Delsarte–Yudin bounds for 95 pure states on ℂP⁴ with the softened repulsion 1/(r² + 0.2)

N = 95 pure states of a system with 5 levels act as classical particles. Unit vectors x and y have the distance r = √(1 − |⟨x,y⟩|²). The energy E sums 1/(r² + 0.2) over all 4465 pairs, and E₀ is its minimum.

Bounds are rounded outwards (lower ones down, upper ones up). Gaps come from the printed bounds.

With t = |⟨x,y⟩|², a pair has f(t) = 1/(1.2 − t). The zonal polynomials of ℂP⁴ are P₁ = (5t − 1)/4, P₂ = (21t² − 12t + 1)/10, P₃ = (84t³ − 84t² + 21t − 1)/20, P₄ = (330t⁴ − 480t³ + 216t² − 32t + 1)/35, … By the addition theorem, each structure factor S_k = 1 + (2/95) Σ_pairs P_k(t) is a sum of squares. For h = Σ c_k P_k,
E = 4512.5 c₀ − 47.5 h(1) + Σ_pairs (f − h) + 47.5 Σ_(k≥1) c_k S_k,
so E₀ ≥ 4512.5 c₀ − 47.5 h(1) if h ≤ f and c₁, c₂, … ≥ 0.

Where should h touch f? The uniform moments are ⟨t^j⟩ = 1/5, 1/15, 1/35, 1/70, … If S₁ to S_m vanished, a particle's 94 partners would have Σ t^j = 95⟨t^j⟩ − 1 = 18, 16/3, 12/7, 5/14, … up to j = m. Rule m, the Gauss or Radau quadrature for these sums, puts w partners at each root t of a polynomial. As f's derivatives are nonnegative, its Hermite interpolant there is an h ≤ f. Each has c_k ≥ 0, and proves E₀ ≥ 47.5 Σ w f. The last column is the rule's own 1 + Σ w P_(m+1)(t), which no real configuration can make negative. All entries are calculated from the unrounded t and w.
m | polynomial | t (w) | f(t) | lower bound | S_(m+1)
1 | 47t − 9 | 0.191 (94) | 0.9916 | 4427.3 | −4.0
2 | t(27t − 8) | 0 (33.25), 8/27 (60.75) | 0.8333, 1.107 | 4509.25 | −0.56
3 | 147t² − 54t + 2 | 0.042 (44.41), 0.326 (49.59) | 0.8634, 1.144 | 4515.05 | 1.9
At m = 4, the rule has a root outside (0, 1). Rule 3 has S₅ = 0.98, S₆ = 0.57, S₇ = 1.3, S₈ = 0.91, S₉ = 0.97, and nothing negative up to k = 16, so by duality those degrees add nothing.

For an explicit h of degree 3, round the nodes to 0.05, 0.05, 0.35, 0.35 (doubled where h is tangent). Calculated unrounded and shown to 6 decimals, f's divided differences are
order 0: 0.869565, 0.869565, 1.176471, 1.176471
order 1: 0.756144, 1.023018, 1.384083
order 2: 0.889581, 1.20355
order 3: 1.046566
h = 0.869565 + 0.756144(t − 0.05) + 0.889581(t − 0.05)² + 1.046566(t − 0.05)²(t − 0.35)
= 0.833066 + 0.706432t + 0.418626t² + 1.046566t³
= 1.032163 + 1.025634 P₁ + 0.69771 P₂ + 0.249182 P₃.
Here f − h = (t − 0.05)²(t − 0.35)² f⁽⁴⁾(ξ)/24 ≥ 0, h(1) = 3.00469 and E₀ ≥ 4514.9.

The best of 685 numerical descents has, numerically, 36 kinds of site, with t from 0 to 0.481. Its verified energy gives 4515.05 ≤ E₀ ≤ 4516.53. Random positions average 4625.7, so the correlation energy (the amount that the upper bound saves) is 109.2. Relative to the correlation energy, the gap is 82% at degree 1, 6.7% at 2 and 1.4% at 3.

Of the remaining gap of 1.48, Σ (f − h) supplies 58.3% (all shares are uncertified, and from unrounded values). Here the trial's pairs are assigned to the relaxed optimum's nearest shell in t:
r | partners, relaxed | partners, trial | share of gap
0.821 | 49.6 | 50.61 | 41.8%
0.979 | 44.4 | 43.39 | 16.5%
The S_k supply 41.7%. Forbidding P_k at degree 3 adds the last column to the relative gap. A 0 means zero within the solvers' tolerance.
k | c_k | relaxed S_k | trial S_k | share of gap | loss
1 | 1.02 | 0 | 6.0×10⁻⁵ | 0.2% | 594%
2 | 0.680 | 0 | 0.0010 | 2.3% | 80%
3 | 0.232 | 0 | 0.052 | 39.2% | 5.3%

No slack term can exceed the gap, so a ground state has every r ≥ 0.17 (by interval bounds on the last f − h; the trial's least is 0.720) and S₁ ≤ 1.48/(47.5c₁) ≤ 0.031.